Bosons with frustrated hopping on the zigzag chain at fixed chemical potential: moment bootstrap

Each site of the infinite zigzag chain (short bonds join i to i + 1, and long bonds i to i + 2) holds any number of bosons, n = b†b. A site has 2 short bonds and 2 long bonds.
H = Σ_short (b_i†b_j + h.c.) + ¼ Σ_long (b_i†b_j + h.c.) + 10 Σ n_i(n_i − 1) − 8 Σ n_i.
Bound e, the lowest energy per site over all particle numbers.

Bounds and proved ranges are rounded outwards (lower ends down, upper ends up). Gaps come from the rounded bounds.

For a first lower bound, dropping (b_i + b_j)†(b_i + b_j) ≥ 0 from every bond leaves 10n(n − 1) − (21/2)n on each site. For n = 0, 1, 2, … this convex function starts 0, −21/2, −1, 57/2, so e ≥ −21/2.

Trial states give the upper bounds −8 from mean-field theory, which has n = 1; −8.144975 from a product of clusters of 4 sites; −8.099649, −8.191001, −8.191310 and −8.191333 from matrix-product states of bond dimension 2, 4, 8 and 12.

The bootstrap works with the moments of a large periodic lattice's ground state, which stays a ground state when averaged over the space group, complex conjugation and the global phase. Let 1 be a neighbour of site 0 across a short bond and 2 be a neighbour across a long bond, and average over the choices. Then
e = −8⟨n⟩ + 10⟨b†²b²⟩ + 2⟨b₀†b₁⟩ + ½⟨b₀†b₂⟩.
Minimizing this under constraints that the ground state obeys gives a lower bound. For any operators O, the matrix ⟨O†O′⟩ is positive (positivity), and ⟨[H, O]⟩ = 0 (stationarity). As no O can lower the energy, the matrix G(O, O′) = ½⟨O†[H, O′] + O′†[H, O]⟩ is positive too (stability). For example,
G(b, b) = 8⟨n⟩ − 20⟨b†²b²⟩ − 2⟨b₀†b₁⟩ − ½⟨b₀†b₂⟩
G(b†, b†) = −8 + 32⟨n⟩ + 20⟨b†²b²⟩ + 2⟨b₀†b₁⟩ + ½⟨b₀†b₂⟩
G(n, n) = −2⟨b₀†b₁⟩ − ½⟨b₀†b₂⟩
G(b², b²) = −4⟨b†²b²⟩ − 40⟨b†³b³⟩ − 4⟨b₀†²b₀b₁⟩ − ⟨b₀†²b₀b₂⟩
G(b†b², b†b²) = −12⟨b†²b²⟩ − 52⟨b†³b³⟩ − 20⟨b†⁴b⁴⟩ − 4⟨b₀†²b₀b₁⟩ − ⟨b₀†²b₀b₂⟩ − 2⟨b₀†³b₀²b₁⟩ − ½⟨b₀†³b₀²b₂⟩
G(b†², b†²) = 8 + 256⟨n⟩ + 244⟨b†²b²⟩ + 40⟨b†³b³⟩ + 8⟨b₀†b₁⟩ + 2⟨b₀†b₂⟩ + 4⟨b₀†²b₀b₁⟩ + ⟨b₀†²b₀b₂⟩
G(b, b†b²) = −12⟨b†²b²⟩ − 20⟨b†³b³⟩ − 2⟨b₀†²b₀b₁⟩ − ½⟨b₀†²b₀b₂⟩

The first rung is positivity for the operators 1, b₀², b₀³, and b, b† and n on site 0 and its 4 neighbours. Later rungs add stationarity and stability, which grow with the moments in use, and these groups of operators with their adjoints (not counting any that the first rung has):
hops (8 operators): b_i†b_j, n_j on bonds at site 0
far (48 operators): b within seven steps
two-step (20 operators): b_i†b_k for two-step paths that contain site 0, other than the hops
cubics (42 operators): b_i, n_i b_i, n_i b_j, b_i†b_j² on the hops' bonds
pairs (17 operators): b_i², b_i b_j there
quartics (25 operators): b_i†²b_i², b_i†²b_i b_j, n_i n_j there
integers: ⟨O†(n₀ − m)(n₀ − m − 1)O′⟩ is positive, for m = 0…3 and O of degree 2 or less
Each dual certificate is checked in interval arithmetic. Its residual is controlled by a priori bounds ⟨b†ᵏbᵏ⟩ ≤ 1.6, 0.81, 0.18, 0.069, … for k = 1, 2, …, which follow from G(bᵏ, bᵏ) ≥ 0.

Each row keeps the earlier constraints. Where there was a choice, the first column shows the gap that each candidate would leave, and the best was taken. Gaps to −8.191333 are relative to the size of the best trial state's hopping energy, which is 0.363.
gap if added | added | moments | largest matrix | e ≥ | gap | seconds (other candidates excluded)
– | first rung | 11 | 6 | −9.500001 | 361% | 0.03
– | stationarity and stability | 17 | 6 | −9.500001 | 361% | 0.04
hops 39%, far 361%, two-step 116%, cubics 18%, pairs 359%, quartics 357%, integers 359% | cubics | 95 | 26 | −8.258139 | 18% | 0.09
hops 5.9%, far 17%, two-step 15%, pairs 16%, quartics 5.5%, integers 2.2% | integers | 132 | 26 | −8.199245 | 2.2% | 0.2
hops 1.9%, far 1.2%, two-step 2.1%, pairs 2.2%, quartics 2.2% | far | 298 | 50 | −8.195824 | 1.2% | 0.8
hops 0.89%, two-step 1.2%, pairs 1.1%, quartics 1.1% | hops | 331 | 50 | −8.194549 | 0.89% | 2
two-step 0.75%, pairs 0.89%*, quartics 0.51% | quartics | 1099 | 50 | −8.193200 | 0.51% | 7
two-step 0.12%, pairs 0.51% | two-step | 1191 | 59 | −8.191769 | 0.12% | 8
– | pairs | 1191 | 59 | −8.191729 | 0.11% | 8
The last rung has 175 stationarity equations. Its gap is 10% without stability, 0.75%* without quartics, 0.69% without hops, 0.51% without two-step, 0.29% without cubics, 0.21% without far, 0.16% without integers, 0.14% without stationarity and 0.12% without pairs. An asterisk means that the solver stalled short of the optimum, and the entry is the best that was certified with those constraints or some of them.

Some optimal moments of the first and last rungs follow. They are uncertified, and quantities at an optimum use their unrounded values. Extremizing a moment on the last rung, with the energy held below the best trial state's, proves a range for it. A dash marks a first-rung moment that isn't in e, or a range that wasn't calculated.
moment | first rung | last rung | proved range
⟨n⟩ | 1.00000 | 1.00000 | 0.99978 to 1.00013
⟨b†²b²⟩ | 0.00000 | 0.01725 | 0.01709 to 0.01741
⟨b₀†b₁⟩ | −1.0000 | −0.1787 | −0.1795 to −0.1779
⟨b₀†b₂⟩ | 1.000 | −0.014 | –
⟨n₀n₁⟩ | – | 0.992 | –
⟨b†³b³⟩ | – | 0.0001 | –
At the last optimum, G(b, b†b²)² ≤ G(b, b) G(b†b², b†b²) reads 0.0276² ≤ 8.02 × 0.152. The bounds leave open whether the density is exactly 1. Maximizing e under the same constraints, with no trial state, gives e ≤ −8.168375. In all, −8.191729 ≤ e ≤ −8.191333. Fitted to the last rung's moments, the operator A ≈ b₀ − 3.24n₀b₀ − 0.024 Σ_short b_j + 0.6 Σ_long b_j − 0.19n₀ Σ_short b_j − 0.18n₀ Σ_long b_j + 5.5 Σ_short n_j b_j − 1.24 Σ_long n_j b_j has ⟨A†A⟩ = 0.0030 before rounding, against 1.0 for its first term alone, so its square is a nearly tight constraint.

With stationarity, stability, cubics, integers and far added, at other chemical potentials:
coefficient of Σ n | e ≥ | trial state's e | ⟨n⟩
−3 | −3.1958 | −3.1913 | 0.9947 to 1.0008
−13 | −13.2000 | −13.1913 | 0.9995 to 1.0052
−18 | −18.65 | −18.37 | 1.10 to 1.58